Weighted clusters for the spin-1/2 XXZ model on the J₁–J₂–J₃ simple cubic lattice, J = (1, 0.8, 0.6), Δ = 2

Spins 1/2 sit on the infinite J₁–J₂–J₃ simple cubic lattice. Its 3D cell has one site (A), and A(1,0,0) is A shifted by (1,0,0) cells. Each cell's 13 bonds form three symmetry classes:
class 1, J₁ = 1: A–A(1,0,0), A–A(0,1,0), A–A(0,0,1) (first neighbours, making a connected net)
class 2, J₂ = 0.8: A–A(1,1,0), A–A(1,−1,0), A–A(1,0,1), A–A(1,0,−1), A–A(0,1,1), A–A(0,1,−1) (second neighbours, making separate nets)
class 3, J₃ = 0.6: A–A(1,1,1), A–A(1,1,−1), A–A(1,−1,1), A–A(1,−1,−1) (third neighbours, making separate nets)
H = Σ J (SˣᵢSˣⱼ + SʸᵢSʸⱼ + Δ SᶻᵢSᶻⱼ) counts each bond once, with Δ = 2 and ħ = 1. Bound the ground-state energy per site, e.

Bounds are rounded outwards (lower ones down, upper ones up). Gaps and percentages come from the printed numbers.

Let t₁, t₂, t₃ be the means of ⟨SˣSˣ + SʸSʸ⟩ over each class and z₁, z₂, z₃ those of ⟨SᶻSᶻ⟩ over each class. Then e = 3t₁ + 4.8 t₂ + 2.4 t₃ + 6z₁ + 9.6 z₂ + 4.8 z₃. One bond splits by its total Sᶻ, with levels −1, 0, 0.5 in class 1; −0.8, 0, 0.4 in class 2; −0.6, 0, 0.3 in class 3. Term by term, e ≥ −3 × 1 − 6 × 0.8 − 4 × 0.6 = −10.2000.

Any state bounds e from above. These repeat a unit along the given cell vectors, perhaps with commuting or disjoint gates on top, so that interval arithmetic can evaluate them on the infinite lattice.
optimized unit | repeated by | e ≤
two unentangled spins | (1,0,0) (0,1,0) (0,0,2) | −1.5 + 10⁻⁶
two spins with 26 commuting gates exp(−iθSᶻSᶻ), one a bond, in local axes | (1,0,0) (0,1,0) (0,0,2) | −1.5822
one 16-site cluster | (2,−1,2) (1,2,0) (1,−1,−2) | −1.5343
one 16-site cluster joined by four 4-site gates | (2,−2,0) (1,1,2) (1,1,−2) | −1.5496

For Anderson's cluster bound, spread one cell's total couplings, 3 for t₁, 4.8 for t₂, 2.4 for t₃, 6 for z₁, 9.6 for z₂ and 4.8 for z₃, over the matching terms in a cluster, to make an operator W. Averaged over its symmetry copies, ⟨W⟩ = e in the ground state, so e ≥ λ for its lowest eigenvalue λ. The weights can be tuned, and other terms added with weights that cancel over equivalent places, since neither changes that average. These are six of 50 clusters tried with tuned weights, each the best trade-off of bound and simplicity in its size range, except III, picked as a weaker contrast:
I, a 5-site simplex: A, A(1,0,0), A(0,−1,0), A(0,0,−1), A(1,−1,−1)
II, a 5-site simplex with two of its 52 neighbours: A, A(1,0,0), A(0,−1,0), A(0,0,−1), A(1,0,−1), A(1,−1,−1), A(−1,0,1)
III, an 8-site simplex: A, A(1,0,0), A(0,−1,0), A(0,0,−1), A(1,−1,0), A(1,0,−1), A(0,−1,−1), A(1,−1,−1)
IV, a 5-site simplex with four of its 52 neighbours: A, A(1,0,0), A(0,−1,0), A(0,0,−1), A(1,0,−1), A(1,−1,−1), A(−1,0,1), A(1,−1,0), A(0,−1,−1)
V, a tetrahedron with eight of its 44 neighbours: A, A(1,0,0), A(0,0,−1), A(1,0,−1), A(0,1,0), A(0,−1,0), A(1,1,0), A(1,−1,0), A(0,1,−1), A(0,−1,−1), A(1,1,−1), A(1,−1,−1)
VI, a triangle with eleven of its 42 neighbours: A, A(1,0,0), A(0,0,−1), A(1,0,−1), A(0,1,0), A(0,−1,0), A(1,1,−1), A(1,−1,−1), A(1,0,1), A(−1,0,−1), A(1,1,0), A(1,−1,0), A(0,1,−1), A(0,−1,−1)

The table has certified lower bounds on e, with the number of free weights in brackets. The gap is from a row's best bound to the best trial state's energy, relative to that energy's magnitude, 1.5822.
cluster | sites | bonds by class | equal weights | tuned weights | added pair terms | added four-site terms | gap | seconds
I | 5 | 3+6+1 | −3.2079 | −2.7252 (2) | none free | −2.7247 (3) | 72% | <0.1
II | 7 | 6+8+3 | −2.7041 | −2.1241 (20) | none free | −2.0905 (83) | 32% | 0.4
III | 8 | 12+12+4 | −2.5581 | none free | none free | none free | 62% | 0.3
IV | 9 | 12+13+5 | −2.3424 | −2.0681 (34) | none free | not run | 31% | 1
V | 12 | 20+22+8 | −2.2787 | −1.9075 (8) | none free | −1.8530 (92) | 17% | 11
VI | 14 | 22+28+12 | −2.1472 | −1.8338 (38) | −1.8191 (54) | not run | 15% | 33
On VI, tuned weights close 55% of the gap from −2.1472 and added pair terms 2.6%. The 7 sites of II beat the 8 of III by 0.4676.

Number the sites of III from 1 to 8. Equal weights put 0.25 for t₁ on 1–2, 1–3, 1–4, 2–5, 2–6, 3–5, 3–7, 4–6, 4–7, 5–8, 6–8, 7–8; 0.4 for t₂ on 1–5, 1–6, 1–7, 2–3, 2–4, 2–8, 3–4, 3–8, 4–8, 5–6, 5–7, 6–7; 0.6 for t₃ on 1–8, 2–7, 3–6, 4–5; 0.5 for z₁ on 1–2, 1–3, 1–4, 2–5, 2–6, 3–5, 3–7, 4–6, 4–7, 5–8, 6–8, 7–8; 0.8 for z₂ on 1–5, 1–6, 1–7, 2–3, 2–4, 2–8, 3–4, 3–8, 4–8, 5–6, 5–7, 6–7; 1.2 for z₃ on 1–8, 2–7, 3–6, 4–5. For total Sᶻ = 0, 1, 2, 3, 4, W's lowest levels are −2.5580, −1.6601, −0.1308, 2.1750, 5.1000. Interval Cholesky factorization proves W ≥ −2.5581, so e ≥ −2.5581.

The best lower bound is the table's entry for VI with added pair terms, whose certificate isn't printed. So −1.8191 ≤ e ≤ −1.5822, which is 0.0822 to 0.3191 below the unentangled state's −1.5.
uncertified mean | optimum of cluster VI | best trial state | difference × coefficient in e
t₁ | 0.0181 | −0.0055 | −0.0708
t₂ | −0.0590 | −0.0156 | 0.2083
t₃ | −0.1539 | −0.0194 | 0.3228
z₁ | 0.0571 | 0.0796 | 0.1350
z₂ | −0.0662 | −0.0803 | −0.1354
z₃ | −0.1934 | −0.2398 | −0.2227
The last column adds up to 0.2372, which differs from cluster VI's gap of 0.2369 owing to rounding.

Retuning cluster V, without added terms, at other values of Δ gives these bounds, beside some of its uncertified means:
Δ | e ≥ | z₁ | z₂ | z₃
0.5 | −1.1661 | 0.01 | −0.03 | −0.11
1 | −1.3723 | 0.03 | −0.04 | −0.14
1.5 | −1.6221 | 0.04 | −0.05 | −0.17
2.5 | −2.2178 | 0.06 | −0.07 | −0.21
3 | −2.5448 | 0.07 | −0.07 | −0.22
4 | −3.2294 | 0.07 | −0.08 | −0.23
Used as a trial state at another Δ, the original ground state has energy e + (3z₁ + 4.8 z₂ + 2.4 z₃)(Δ − 2), which can't be below that row's bound. Since e ≤ −1.5822, Δ = 4 gives 3z₁ + 4.8 z₂ + 2.4 z₃ ≥ (−3.2294 + 1.5822)/2 ≥ −0.824 and Δ = 0.5 gives 3z₁ + 4.8 z₂ + 2.4 z₃ ≤ (−1.1661 + 1.5822)/(−1.5) ≤ −0.277.